Casimir bounds for Fe₈Cu₃ as an 11-site fragment of the body-centred cubic lattice

Sites 1, 3, 9 are Cu²⁺ (s = 1/2); sites 2, 4…8, 10, 11 are Fe³⁺ (s = 5/2). H = Σ J Sᵢ·Sⱼ over 18 bonds (model values, cm⁻¹):
J = 40 on 1–4, 1–5, 3–6, 3–7, 4–9, 5–9, 6–9, 7–9, 9–10, 9–11
J = 20 on 2–4, 2–5, 2–6, 2–7, 4–8, 5–8, 8–10, 8–11
Bound E₀, the lowest of its 1.3×10⁷ energies, by splitting H into solvable pieces.

Bounds, including those in the coupled state's steps, are rounded outwards (lower ones down, upper ones up). Gaps, the slack and its shares come from the printed numbers.

If H is a sum of pieces, E₀ is at least the sum of their lowest eigenvalues. S(A) sums the spins on the sites A, so S(A)² = Σ s(s+1) + 2Σ Sᵢ·Sⱼ. Two such spins of sizes a and b, coupled to c (written a ⊗ b → c), have S(A)·S(B) = [c(c+1) − a(a+1) − b(b+1)]/2. Images are under the 8 symmetries generated by (4 5), (6 7) and (10 11).

Minimizing each bond, E₀ ≥ −10×40×(1/2)×(5/2 + 1) − 8×20×(5/2)×(5/2 + 1) = −2100. That would need S₂·S(4,5,6,7) = −4×8.75 = −35, below its minimum −27.5.

A star is a site with some of its neighbours. A linear program shares the couplings among stars:
  40 S₉·S(4,5,6,7,10,11) ≥ −40×(1/2)×(15 + 1) = −320
  20 S₂·S(4,5,6,7) ≥ −20×(5/2)×(10 + 1) = −550
  20 S₈·S(4,5,10,11) ≥ −20×(5/2)×(10 + 1) = −550
  40 S₁·S(4,5) ≥ −40×(1/2)×(5 + 1) = −120
  40 S₃·S(6,7) ≥ −40×(1/2)×(5 + 1) = −120
So E₀ ≥ −320 − 550 − 550 − 120 − 120 = −1660. Bicliques such as S(2,9)·S(4,5,6,7) gain nothing.

Any state's mean energy bounds E₀ from above. A collinear state with 4, 5, 6, 7, 10, 11 down satisfies every bond and gives −8×125 − 10×50 = −1500. In a coupled state Sᵢ acts as gᵢS(A) (projection theorem), with g = 1 at first. Joining A to B adds the energy K times the product S(A)·S(B), where K = Σ J gᵢgⱼ over the bonds between them:
  Align S(4,5) to 5: g = 1/2.
  Align S(6,7) to 5: g = 1/2.
  Align S(8,9) to 3: g = 1/6 for s = 1/2 and 5/6 for s = 5/2.
  Align S(10,11) to 5: g = 1/2.
  S₃ with S(6,7), 1/2 ⊗ 5 → 9/2: product (24.75 − 0.75 − 30)/2 = −3, K = 2×40×(1/2) = 40, energy −120; g scales by (0.75 − 3)/24.75 = −1/11 and 12/11.
  S₁ with S(4,5), 1/2 ⊗ 5 → 9/2: product (24.75 − 0.75 − 30)/2 = −3, K = 2×40×(1/2) = 40, energy −120; g scales by (0.75 − 3)/24.75 = −1/11 and 12/11.
  S(1,4,5) with S(3,6,7), 9/2 ⊗ 9/2 → 9: product (90 − 24.75 − 24.75)/2 = 20.25, K = 0, energy 0; g scales by 1/2 and 1/2.
  S(1,3…7) with S₂, 9 ⊗ 5/2 → 13/2: product (48.75 − 90 − 8.75)/2 = −25, K = 4×20×(3/11) = 240/11, energy −6000/11; g scales by (90 − 25)/48.75 = 4/3 and −1/3.
  S(1…7) with S(10,11), 13/2 ⊗ 5 → 23/2: product (143.75 − 48.75 − 30)/2 = 32.5, K = 0, energy 0; g scales by (48.75 + 32.5)/143.75 = 13/23 and 10/23.
  S(1…7,10,11) with S(8,9), 23/2 ⊗ 3 → 17/2: product (80.75 − 143.75 − 12)/2 = −37.5, K = 2×20×(52/253)×(5/6) + 4×40×(1/6)×(52/253) + 2×20×(5/23)×(5/6) + 2×40×(1/6)×(5/23) = 17060/759, energy < −842.88.
So E₀ ≤ −2×120 − 6000/11 − 842.88 < −1628.3, with S = 17/2.

method | certified E₀ | relative gap to −1644.26
18 bonds | ≥ −2100.0 | 28%
+ 113 stars | ≥ −1660.0 | 0.96%
+ 34 bicliques | ≥ −1660.0 | 0.96%
+ mixtures of S(A)², S(B)², S(A)·S(B) on pairs, ≤ 6 connected sites, stars or bicliques (0.3 s) | ≥ −1660.0 | 0.96%
SDP, ⟨O†O⟩ ≥ 0 for O linear in the spins (31 moments, <0.1 s) | ≥ −2424.7 | 47%
SDP, O quadratic (524 moments, 0.5 s) | ≥ −1644.78 | 0.032%
collinear | ≤ −1500.0 | 8.8%
coupled | ≤ −1628.3 | 0.97%
matrix-product state (71 multiplets kept, S = 17/2, 2 s) | ≤ −1644.26 | 0

Uncertified ⟨Sᵢ·Sⱼ⟩, averaged over images, in the matrix-product state (coupled state in brackets): −1.48 (−1.50) on 1–4, −6.73 (−6.82) on 2–4, −6.88 (−6.82) on 2–6, −1.49 (−1.50) on 3–6, −6.72 (−6.42) on 4–8, −1.32 (−1.28) on 4–9, −1.32 (−1.28) on 6–9, −6.92 (−6.79) on 8–10, −1.32 (−1.36) on 9–10. The last split's slack, −1644.26 + 1660 = 15.74, divides among its pieces by how far their means in that state (from unrounded correlations) exceed their minima:
piece | mean | minimum | share with images
20 S₂·S(4,5,6,7) | −544.35 | −550 | 36%
20 S₈·S(4,5,10,11) | −545.6 | −550 | 28%
40 S₉·S(4,5,6,7,10,11) | −316.45 | −320 | 23%
40 S₁·S(4,5) | −118.46 | −120 | 10%
40 S₃·S(6,7) | −119.40 | −120 | 4%
Rounding makes the shares total 101%.